Heat-bath dynamics of a binary source with two bits of memory

A doubly infinite stationary sequence of bits continues with a 1 after 00, 01, 10 and 11 with probabilities 1/2, 1/3, 1/3 and 1/3. At rate 1 each site is redrawn given all the others. Bound the generator's gap Δ in equilibrium.

All bounds are rounded outwards (lower ones down, upper ones up), and net rates are rounded down. The percentage width comes from the printed bounds.

Minus the generator is H = Σhᵢ, with projectors hᵢ = 1 − (conditional average over site i). In each context, with a dot for that site, the odds of 0:1 are
9:16 in 00·00
9:8 in 00·01 10·00
3:2 in 00·10 00·11 01·00 11·00
3:1 in 01·01 10·10 10·11 11·01
2:1 in 01·10 01·11 11·10 11·11
9:4 in 10·01

Path coupling gives Δ ≥ κ if a one-site difference between two copies always heals faster, by κ, than it spreads. It spreads to a neighbour at the difference of that neighbour's two flip rates. The worst contexts, one for each net rate:
context | healing rate | spreading rates at offsets −2,−1,1,2 | net
0100·0001 | 1 | 3/20, 15/68, 6/25, 36/221 | 0.226
0000·0010 | 1 | 72/425, 6/25, 15/68, 3/20 | 11/50
1000·0001 | 1 | 36/221, 6/25, 6/25, 36/221 | 0.194
0000·0001 | 1 | 72/425, 6/25, 6/25, 36/221 | 61/325
0000·0000 | 1 | 72/425, 6/25, 6/25, 72/425 | 77/425
So Δ ≥ 77/425.

H² is H plus anticommutators, and only nearby ones can be negative. They obey {hᵢ,hⱼ} ≥ −c(hᵢ + hⱼ), with c the largest canonical correlation below 1 between the two sites, given the rest. The leading cases at each distance, one for each nonzero value:
context | joint weights | c²
00··00 | [[27,48], [48,32]] | 1440²/(75·80·75·80) = 36/625
00··01 | [[27,24], [48,16]] | 720²/(51·64·75·40) = 9/170
00··10 | [[9,6], [8,4]] | 12²/(15·12·17·10) = 2/425
01··01 | [[9,4], [6,2]] | 6²/(13·8·15·6) = 1/260
01··10 | [[6,2], [2,1]] | 2²/(8·3·8·3) = 1/144
10··01 | [[27,24], [24,8]] | 360²/(51·32·51·32) = 0.0487
00·0·00 | [[81,144], [144,128]] | 10368²/(225·272·225·272) = 5184/180625
00·0·01 | [[81,72], [144,64]] | 5184²/(153·208·225·136) = 2592/93925
00·0·10 | [[27,18], [48,16]] | 432²/(45·64·75·34) = 54/2125
01·0·01 | [[27,24], [18,8]] | 216²/(51·26·45·32) = 27/1105
01·0·10 | [[9,6], [6,2]] | 18²/(15·8·15·8) = 9/400
10·0·01 | [[81,72], [72,32]] | 2592²/(153·104·153·104) = 1296/48841
So c ≤ 0.24 and 72/425 at distances 1 and 2: H² ≥ (1 − 2Σc)H gives Δ ≥ 77/425.

The transfer matrix on 00, 01, 10, 11 is [[3,3,0,0], [0,0,4,2], [4,2,0,0], [0,0,4,2]]/6. From x(x − 1)(18x² + 3x + 2) = 0 its top eigenvalue is 1, with left vector (8, 6, 6, 3) and right (1, 1, 1, 1). So P(000) = 4/23, P(001) = 4/23, P(010) = 4/23, P(011) = 2/23, P(100) = 4/23, P(101) = 2/23, P(110) = 2/23, P(111) = 1/23.

Upper bounds. A test function Σₓe^(ikx)uₓ gives Δ ≤ f/S, its Dirichlet form over its variance, per site. Below, [w] is 1 where the string w occurs and 0 elsewhere. For u = [0] at k = 2π/3, f sums probability × rate × |change|² over one direction of each move that contributes: 00(1→0)00 16/207 × 9/25 × 1; 00(1→0)01 8/207 × 9/17 × 1; 00(1→0)1 4/69 × 3/5 × 1; 10(1→0)00 8/207 × 9/17 × 1; 10(1→0)01 4/207 × 9/13 × 1; 10(1→0)1 2/69 × 3/4 × 1; 1(1→0)00 4/69 × 3/5 × 1; 1(1→0)01 2/69 × 3/4 × 1; 1(1→0)1 1/23 × 2/3 × 1. S is the Fourier sum of the covariances at all distances. The best few distinct bounds from each length of string, with k the best multiple of π/2 or π/3 for each u:
u | mean | covariance at distance 0, 1, … | k | S | f | Δ ≤
[0] | 14/23 | 126/529, −12/529, −12/529 | 2π/3 | 1638/5543 | 0.224 | 0.759
[00] | 8/23 | 120/529, 28/529, −18/529 | π/2 | 1848/6095 | 0.2773 | 0.915
[01] | 6/23 | 102/529, −36/529, −16/1587 | 2π/3 | 1614/5543 | 0.28068 | 0.964
[001] | 4/23 | 76/529, −16/529, −16/529 | π/2 | 1268/6095 | 0.236 | 1.14
[010] | 4/23 | 76/529, −16/529, 40/4761 | 2π/3 | 0.18594 | 0.18325 | 0.986
[1001] | 2/23 | 42/529, −4/529, −4/529, 56/4761 | 2π/3 | 670/5543 | 1373/9775 | 1.17
Optimizing u on 3, 4, 5, 7, 9 sites (4, 8, 16, 64, 256 parameters, 0.6 s) gives Δ ≤ 0.72187, 0.72157, 0.72148, 0.72147, 0.72147 at k = 29π/48.

Lower bounds. Let εₘ be the least nonzero level of m consecutive terms with the worst fixed boundary. Terms more than 2 apart commute, so their products are ≥ 0, and ‖h‖ ≤ 1. Squaring the block and adding its translates, as Knabe did, then gives Δ ≥ (mεₘ − 2²)/(m − 2). Gosset and Mozgunov's weights j(m + 1 − j) on the terms give (225/196)(ε₈ − 8/15) at m = 8. A semidefinite program also finds a γ for which H² − γH splits into positive m-term pieces and positive distant products, so Δ ≥ γ.
m | largest matrix | εₘ ≥ | that boundary | Knabe | Gosset–Mozgunov | unknowns in the program | γ | seconds
3 | 8 | 0.7803 | 10…01 | none | none | 96 | 0.7139 | 0.09
4 | 16 | 0.7460 | 00…00 | none | none | 448 | 0.7183 | 0.2
5 | 32 | 0.7356 | 00…00 | none | none | 1920 | 0.72101 | 2
6 | 64 | 0.7414 | 00…10 | 0.1121 | none | – | not run | 0.02
7 | 128 | 0.7284 | 00…00 | 0.219 | 0.101 | – | not run | 0.1
8 | 256 | 0.7342 | 00…01 | 0.312 | 0.230 | – | not run | 0.6

So 0.72101 ≤ Δ ≤ 0.72147, a width of 0.064% of the upper bound.